Kambe's coupling scheme for a Heisenberg magnet on a graph of six sites and eleven bonds

Site i has spin sᵢ and spin vector Sᵢ (ħ = 1). Find the lowest eigenvalue E₀, and the fields h at which the magnetization jumps when −hΣᵢ Sᵢᶻ is added, for
  (a) H = 2S₁·S₄ + 2S₁·S₅ + 2S₁·S₆ + 2S₂·S₄ + 2S₂·S₅ + 2S₂·S₆ + 2S₃·S₄ + 2S₃·S₅ + 2S₃·S₆ + S₄·S₆ + S₅·S₆, with spin 1 on sites 1, 2, 3 and 6; 1/2 on sites 4 and 5
  (b) H = S₁·S₄ + S₁·S₅ + S₁·S₆ + S₂·S₄ + S₂·S₅ + S₂·S₆ + S₃·S₄ + S₃·S₅ + S₃·S₆ + 6S₄·S₆ + 6S₅·S₆, with all spins 1
  (c) H = S₁·S₄ + S₁·S₅ + S₁·S₆ + S₂·S₄ + S₂·S₅ + S₂·S₆ + S₃·S₄ + S₃·S₅ + S₃·S₆ + 2S₄·S₆ + 2S₅·S₆, with spin 1 on sites 1, 2, 3 and 6; 1/2 on sites 4 and 5
  (d) H = 3S₁·S₄ + 3S₁·S₅ + 3S₁·S₆ + 3S₂·S₄ + 3S₂·S₅ + 3S₂·S₆ + 3S₃·S₄ + 3S₃·S₅ + 3S₃·S₆ + S₄·S₆ + S₅·S₆, with spin 1 on sites 1, 2 and 3; 1/2 on sites 4, 5 and 6

(a) Let A = S₂ + S₃, B = S₁ + A, C = S₄ + S₅, D = C + S₆, S = B + D. Then
  H = C·S₆ + 2B·D = −B² − (1/2)C² − (1/2)D² + S² − 1.
These squares commute, a group of spin p has the square p(p + 1), and only the triangle rule ties their spins. For each spin of each group, keep the least sum of the terms within it, with the spins of its two parts that reach it:
  For A, spin 0 gives 0; 1 gives 0; 2 gives 0
  For B, spin 0 from (1, 1) gives 0; 1 from (1, 0) gives −2; 2 from (1, 1) gives −6; 3 from (1, 2) gives −12
  For C, spin 0 gives 0; 1 gives −1
  For D, spin 0 from (1, 1) gives −1; 1 from (1, 1) gives −1 − 1 = −2; 2 from (1, 1) gives −1 − 3 = −4
  For S, spin 0 from (2, 2) gives −6 − 4 = −10; 1 from (3, 2) gives −12 − 4 + 2 = −14; 2 from (3, 2) gives −12 − 4 + 6 = −10; 3 from (3, 2) gives −12 − 4 + 12 = −4; 4 from (3, 2) gives −12 − 4 + 20 = 4; 5 from (3, 2) gives −12 − 4 + 30 = 14

So E₀ = −14 − 1 = −15, at total spin 1. Minimizing each square separately would give −17, 13% too low. The slopes of the lower convex hull of the last line are the fields: the magnetization jumps to 2 at h = 4, to 3 at h = 6, to 4 at h = 8 and to 5 at h = 10.

(b) With the same groups,
  H = 6C·S₆ + B·D = −(1/2)B² − 3C² + (5/2)D² + (1/2)S² − 6.
The least partial sums are
  For A, spin 0 gives 0; 1 gives 0; 2 gives 0
  For B, spin 0 from (1, 1) gives 0; 1 from (1, 0) gives −1; 2 from (1, 1) gives −3; 3 from (1, 2) gives −6
  For C, spin 0 gives 0; 1 gives −6; 2 gives −18
  For D, spin 0 from (1, 1) gives −6; 1 from (2, 1) gives −18 + 5 = −13; 2 from (2, 1) gives −18 + 15 = −3; 3 from (2, 1) gives −18 + 30 = 12
  For S, spin 0 from (1, 1) gives −1 − 13 = −14; 1 from (2, 1) gives −3 − 13 + 1 = −15; 2 from (3, 1) gives −6 − 13 + 3 = −16; 3 from (3, 1) gives −6 − 13 + 6 = −13; 4 from (3, 1) gives −6 − 13 + 10 = −9; 5 from (3, 2) gives −6 − 3 + 15 = 6; 6 from (3, 3) gives −6 + 12 + 21 = 27

So E₀ = −16 − 6 = −22, at total spin 2. Minimizing each square separately would give −30, 36% too low. The magnetization jumps to 3 at h = 3, to 4 at h = 4, to 5 at h = 15 and to 6 at h = 21.

(c) With the same groups,
  H = 2C·S₆ + B·D = −(1/2)B² − C² + (1/2)D² + (1/2)S² − 2.
The least partial sums are
  For A, spin 0 gives 0; 1 gives 0; 2 gives 0
  For B, spin 0 from (1, 1) gives 0; 1 from (1, 0) gives −1; 2 from (1, 1) gives −3; 3 from (1, 2) gives −6
  For C, spin 0 gives 0; 1 gives −2
  For D, spin 0 from (1, 1) gives −2; 1 from (1, 1) gives −2 + 1 = −1; 2 from (1, 1) gives −2 + 3 = 1
  For S, spin 0 from (0, 0) gives −2; 1 from (3, 2) gives −6 + 1 + 1 = −4; 2 from (3, 1) gives −6 − 1 + 3 = −4; 3 from (3, 0) gives −6 − 2 + 6 = −2; 4 from (3, 1) gives −6 − 1 + 10 = 3; 5 from (3, 2) gives −6 + 1 + 15 = 10

So E₀ = −4 − 2 = −6, at total spin 1 or 2. Minimizing each square separately would give −10, 67% too low. The magnetization jumps to 3 at h = 2, to 4 at h = 5 and to 5 at h = 7.

(d) With the same groups,
  H = C·S₆ + 3B·D = −(3/2)B² − (1/2)C² − D² + (3/2)S² − 3/8.
The least partial sums are
  For A, spin 0 gives 0; 1 gives 0; 2 gives 0
  For B, spin 0 from (1, 1) gives 0; 1 from (1, 0) gives −3; 2 from (1, 1) gives −9; 3 from (1, 2) gives −18
  For C, spin 0 gives 0; 1 gives −1
  For D, spin 1/2 from (1, 1/2) gives −1 − 3/4 = −7/4; 3/2 from (1, 1/2) gives −1 − 15/4 = −19/4
  For S, spin 1/2 from (2, 3/2) gives −9 − 19/4 + 9/8 = −101/8; 3/2 from (3, 3/2) gives −18 − 19/4 + 45/8 = −137/8; 5/2 from (3, 3/2) gives −18 − 19/4 + 105/8 = −77/8; 7/2 from (3, 3/2) gives −18 − 19/4 + 189/8 = 7/8; 9/2 from (3, 3/2) gives −18 − 19/4 + 297/8 = 115/8

So E₀ = −137/8 − 3/8 = −35/2, at total spin 3/2. Minimizing each square separately would give −22, 26% too low. The magnetization jumps to 5/2 at h = 15/2, to 7/2 at h = 21/2 and to 9/2 at h = 27/2.